An electron on a dipole of charges ±1 at a separation of 5: a two-sided bound from Temple's inequality, and the terms that raise the lower bound

An electron moves around two fixed point charges on the z axis: A, of charge 1, at z = −2.5, and B, of charge −1, at z = 2.5. Its distances are a from A and b from B. E is the ground-state energy. In atomic units, without the constant Coulomb energy between A and B,
  H = −∇²/2 + V, with V = 1/b − 1/a.
The task is to bound E from both sides, without a basis set. Proved bounds are rounded outwards at each step, starting from unrounded values. The window and the final percentages come from the printed energies, and a number after “at most” is rounded up.

Use the prolate spheroidal coordinates λ = (a + b)/5 and μ = (a − b)/5, and let p = λ² − μ², so that λ ≥ 1, −1 ≤ μ ≤ 1 and V = 4μ/(5p). The lowest state is unique and has no nodes, so it is a function of λ and μ. With Δ = ∇²,
  |∇λ|² = 4(λ² − 1)/(25p), |∇μ|² = 4(1 − μ²)/(25p), ∇λ·∇μ = 0, Δλ = 8λ/(25p), Δμ = −8μ/(25p).

Let E₁ be the next level among states of this form, or the start of their continuum if there is none. On these states (H − E)(H − E₁) ≥ 0, as no level lies between. For a trial state with mean ⟨H⟩ < E₁ and variance σ² = ⟨H²⟩ − ⟨H⟩², that gives
  ⟨H⟩ − σ²/(E₁ − ⟨H⟩) ≤ E ≤ ⟨H⟩ (Temple's inequality).
E₁ may be replaced by a proved lower bound that is still above ⟨H⟩, but not by a variational estimate, which is too high. So first bound E₁ from below.

Leaving out the nonnegative term 1/b can only lower each level. What is left is K = −∇²/2 − 1/a. This is hydrogen-like, with levels −1/(2n²), and among all states with this angular momentum about the axis there is one with n = 1 below those with n = 2. This proves E₁ ≥ −0.125.

So use E₁ ≥ −0.125. Now take ψ = P exp(−S). For any function g,
  H(g exp(−S)) = (Wg + ∇S·∇g − Δg/2) exp(−S), with W = V + ΔS/2 − |∇S|²/2.
The variance is the mean square of Hψ/ψ − ⟨H⟩, the deviation of the local energy. Each round shows how much of it lies in a few regions, but chooses its term by scanning a fixed list of 17 terms for P and 3 for S, with S limited to three terms in all. A constant in a denominator is tried at two values, and the better is used. Terms are ranked by the lower bound that they give. The best term, one of the next four, the one with the lowest ⟨H⟩ and a few drawn at random are shortlisted and optimized more thoroughly, and the best of them is kept. A large variational calculation, which is no part of the proof, is done first to set the regions and the constants, to measure gains and to judge when to stop.
The tables below are only computed. Those of the shortlists use unrounded values, and leave out near-ties with the best. For each state that is kept, P is optimized again after S is rounded, and ⟨H⟩ and σ² are enclosed by quadrature with rigorous error bounds.

Start with S = 2.36λ + 2.66μ and P = 1.
Then ⟨H⟩ ≈ −0.302948 and σ² ≤ 6.04×10⁻⁴. Temple's correction is at most 6.04×10⁻⁴/0.177 ≤ 0.00342, which proves −0.30637 ≤ E ≤ −0.30294.

Round 1. Of five regions, which may overlap, those with the most variance are:
  region | probability | share of σ² | mean deviation there
  a < 0.5 | 8% | 10% | 0.002
  b < 1 | under 0.5% | 13% | 1.1
  μ > −0.5 | 12% | 66% | 0.028
With S = αλ + βμ, some shortlisted terms for P have these values of ∇S·∇g − Δg/2:
  g = 1/(1 + λ − μ): (4(λ + μ)/(1 + λ − μ)² + 4α(1 − λ²)/(1 + λ − μ)² + 4β(1 − μ²)/(1 + λ − μ)² + 4(μ² − λ²)/(1 + λ − μ)³)/(25p)
  g = μ²: (−4 + 8βμ + 12μ² − 8βμ³)/(25p)
  g = λ²: (4 − 8αλ − 12λ² + 8αλ³)/(25p)
With all the parameters optimized again for each shortlisted term:
  term | its coefficient | ⟨H⟩ | σ² | lower bound
  1/(1 + λ − μ) in P | −0.85 | −0.302856 | 4.25×10⁻⁴ | −0.30525
  μ² in P | −0.15 | −0.303285 | 1.81×10⁻⁴ | −0.30430
  μ² in S | 0.19 | −0.303302 | 1.56×10⁻⁴ | −0.30417
  λ² in P | 0.13 | −0.303045 | 5.24×10⁻⁴ | −0.30599
Keep μ² in S. Rounded, S = 2.38λ + 2.98μ + 0.195μ² and P = 1.
Then ⟨H⟩ ≈ −0.3033064 and σ² ≤ 1.55×10⁻⁴. Temple's correction is at most 1.55×10⁻⁴/0.178 ≤ 8.71×10⁻⁴, which proves −0.304178 ≤ E ≤ −0.303306.

Round 2. Of five regions, which may overlap, those with the most variance are:
  region | probability | share of σ² | mean deviation there
  λ > 1.88 | 7% | 36% | −0.027
  μ < −0.98 | 7% | 12% | −0.001
  μ > −0.5 | 11% | 27% | −0.004
With S = αλ + βμ + γμ², some shortlisted terms for P have these values of ∇S·∇g − Δg/2:
  g = 1/λ²: (12/λ⁴ + 8α/λ³ − 4/λ² − 8α/λ)/(25p)
  g = λ³: (12λ − 12αλ² − 24λ³ + 12αλ⁴)/(25p)
  g = 1/(0.5 + λ): (4α(1 − λ²)/(0.5 + λ)² + 4λ/(0.5 + λ)² + 4(1 − λ²)/(0.5 + λ)³)/(25p)
  g = λμ⁴: (12λ(3μ⁴ − 2μ²) + 16βλ(μ³ − μ⁵) + 32γλ(μ⁴ − μ⁶) + 4αμ⁴(λ² − 1))/(25p)
With all the parameters optimized again for each shortlisted term:
  term | its coefficient | ⟨H⟩ | σ² | lower bound
  1/λ² in P | 0.068 | −0.3035019 | 5.23×10⁻⁵ | −0.303795
  λ³ in P | 0.023 | −0.3035072 | 5.04×10⁻⁵ | −0.303789
  1/(5 + λ − μ) in P | 7000 | −0.3033423 | 1.37×10⁻⁴ | −0.304112
  1/(0.5 + λ) in P | 0.83 | −0.3035231 | 4.16×10⁻⁵ | −0.303756
  λμ⁴ in P | 0.019 | −0.3032906 | 1.48×10⁻⁴ | −0.304122
Keep 1/(0.5 + λ) in P. Rounded, S = 2.17λ + 3μ + 0.208μ² and P = 1 + 0.83/(0.5 + λ).
Then ⟨H⟩ ≈ −0.3035233 and σ² ≤ 4.20×10⁻⁵. Temple's correction is at most 4.20×10⁻⁵/0.178 ≤ 2.36×10⁻⁴, which proves −0.303760 ≤ E ≤ −0.303523.

Round 3. Of five regions, which may overlap, those with the most variance are:
  region | probability | share of σ² | mean deviation there
  a < 0.5 | 8% | 9% | 0.0013
  b < 1 | under 0.5% | 32% | 0.72
  μ > −0.5 | 11% | 78% | −0.005
With S = αλ + βμ + γμ², some shortlisted terms for P have these values of ∇S·∇g − Δg/2:
  g = μ²: (−4 + 8βμ + 12μ² + 16γμ² − 8βμ³ − 16γμ⁴)/(25p)
  g = μ³: (12(2μ³ − μ) + 12β(μ² − μ⁴) + 24γ(μ³ − μ⁵))/(25p)
  g = μ⁶: (12(7μ⁶ − 5μ⁴) + 24β(μ⁵ − μ⁷) + 48γ(μ⁶ − μ⁸))/(25p)
  g = μ⁴: (8(5μ⁴ − 3μ²) + 16β(μ³ − μ⁵) + 32γ(μ⁴ − μ⁶))/(25p)
With all the parameters optimized again for each shortlisted term:
  term | its coefficient | ⟨H⟩ | σ² | lower bound
  μ² in P | no gain (meaning under about 1% of what is left to gain)
  μ³ in P | −0.18 | −0.3035379 | 9.83×10⁻⁶ | −0.303593
  λ³ in P | 0.0047 | −0.3035244 | 4.07×10⁻⁵ | −0.303752
  1/(1 + λ − μ) in P | −0.98 | −0.3035166 | 2.87×10⁻⁵ | −0.303677
  μ⁶ in P | 0.020 | −0.3035344 | 2.43×10⁻⁵ | −0.303670
  μ⁴ in P | 0.060 | −0.3035374 | 1.82×10⁻⁵ | −0.303640
Keep μ³ in P. Rounded, S = 2.18λ + 3.08μ + 0.39μ² and P = 1 + 0.88/(0.5 + λ) − 0.173μ³.
Then ⟨H⟩ ≈ −0.30353869 and σ² ≤ 9.73×10⁻⁶. Temple's correction is at most 9.73×10⁻⁶/0.178 ≤ 5.47×10⁻⁵, which proves −0.3035934 ≤ E ≤ −0.3035386.

Round 4. Of five regions, which may overlap, those with the most variance are:
  region | probability | share of σ² | mean deviation there
  b < 1 | under 0.5% | 33% | 0.39
  λ > 1.88 | 8% | 16% | −0.0032
  μ > −0.5 | 11% | 52% | −0.0012
With S = αλ + βμ + γμ², some shortlisted terms for P have these values of ∇S·∇g − Δg/2:
  g = λ²: (4 − 8αλ − 12λ² + 8αλ³)/(25p)
  g = λμ: (4αμ(λ² − 1) + 4βλ(1 − μ²) + 8γλ(μ − μ³))/(25p)
With all the parameters optimized again for each shortlisted term:
  term | its coefficient | ⟨H⟩ | σ² | lower bound
  λ³ in P | 0.010 | −0.30354412 | 5.62×10⁻⁶ | −0.3035756
  λ² in P | 0.050 | −0.30354654 | 4.05×10⁻⁶ | −0.3035692
  λμ in P | 0.046 | −0.30354253 | 7.10×10⁻⁶ | −0.3035823
  λμ⁴ in P | −0.040 | −0.30354437 | 4.24×10⁻⁶ | −0.3035681
Keep λμ⁴ in P, although λ² in P gives a lower ⟨H⟩. Rounded, S = 2.16λ + 3.08μ + 0.44μ² and P = 1 + 0.96/(0.5 + λ) − 0.303μ³ − 0.04λμ⁴.
Then ⟨H⟩ ≈ −0.30354401 and σ² ≤ 4.39×10⁻⁶. Temple's correction is at most 4.39×10⁻⁶/0.178 ≤ 2.47×10⁻⁵, which proves −0.3035688 ≤ E ≤ −0.3035440.

Round 5. Of five regions, which may overlap, those with the most variance are:
  region | probability | share of σ² | mean deviation there
  b < 1 | under 0.5% | 30% | 0.23
  λ > 1.88 | 8% | 29% | −0.0027
  μ > −0.5 | 11% | 45% | 0.0006
With S = αλ + βμ + γμ², some shortlisted terms for P have these values of ∇S·∇g − Δg/2:
  g = μ⁵: (20(3μ⁵ − 2μ³) + 20β(μ⁴ − μ⁶) + 40γ(μ⁵ − μ⁷))/(25p)
With all the parameters optimized again for each shortlisted term:
  term | its coefficient | ⟨H⟩ | σ² | lower bound
  μ⁶ in P | 0.0055 | −0.30354471 | 3.80×10⁻⁶ | −0.3035660
  λ³ in P | 0.0055 | −0.30354708 | 2.79×10⁻⁶ | −0.3035627
  μ⁴ in P | 0.0097 | −0.30354456 | 4.12×10⁻⁶ | −0.3035676
  μ⁵ in P | −0.0089 | −0.30354471 | 3.80×10⁻⁶ | −0.3035660
  λμ in P | 0.017 | −0.30354466 | 4.01×10⁻⁶ | −0.3035671
Keep λ³ in P. Rounded, S = 2.22λ + 3.09μ + 0.45μ² and P = 1 + 0.67/(0.5 + λ) − 0.266μ³ − 0.029λμ⁴ + 0.0054λ³.
Then ⟨H⟩ ≈ −0.30354707 and σ² ≤ 2.82×10⁻⁶. Temple's correction is at most 2.82×10⁻⁶/0.178 ≤ 1.59×10⁻⁵, which proves −0.3035630 ≤ E ≤ −0.3035470.
Only five rounds were planned, so stop here.

The window is 1.6×10⁻⁵ wide, at most 5.3×10⁻⁵ of the binding energy below the continuum at 0. The large variational calculation gives E ≈ −0.3035483 and E₁ ≤ −0.016 (computed). So 92% of the window lies below E, and a better bound on E₁ could cut Temple's correction by at most 38%.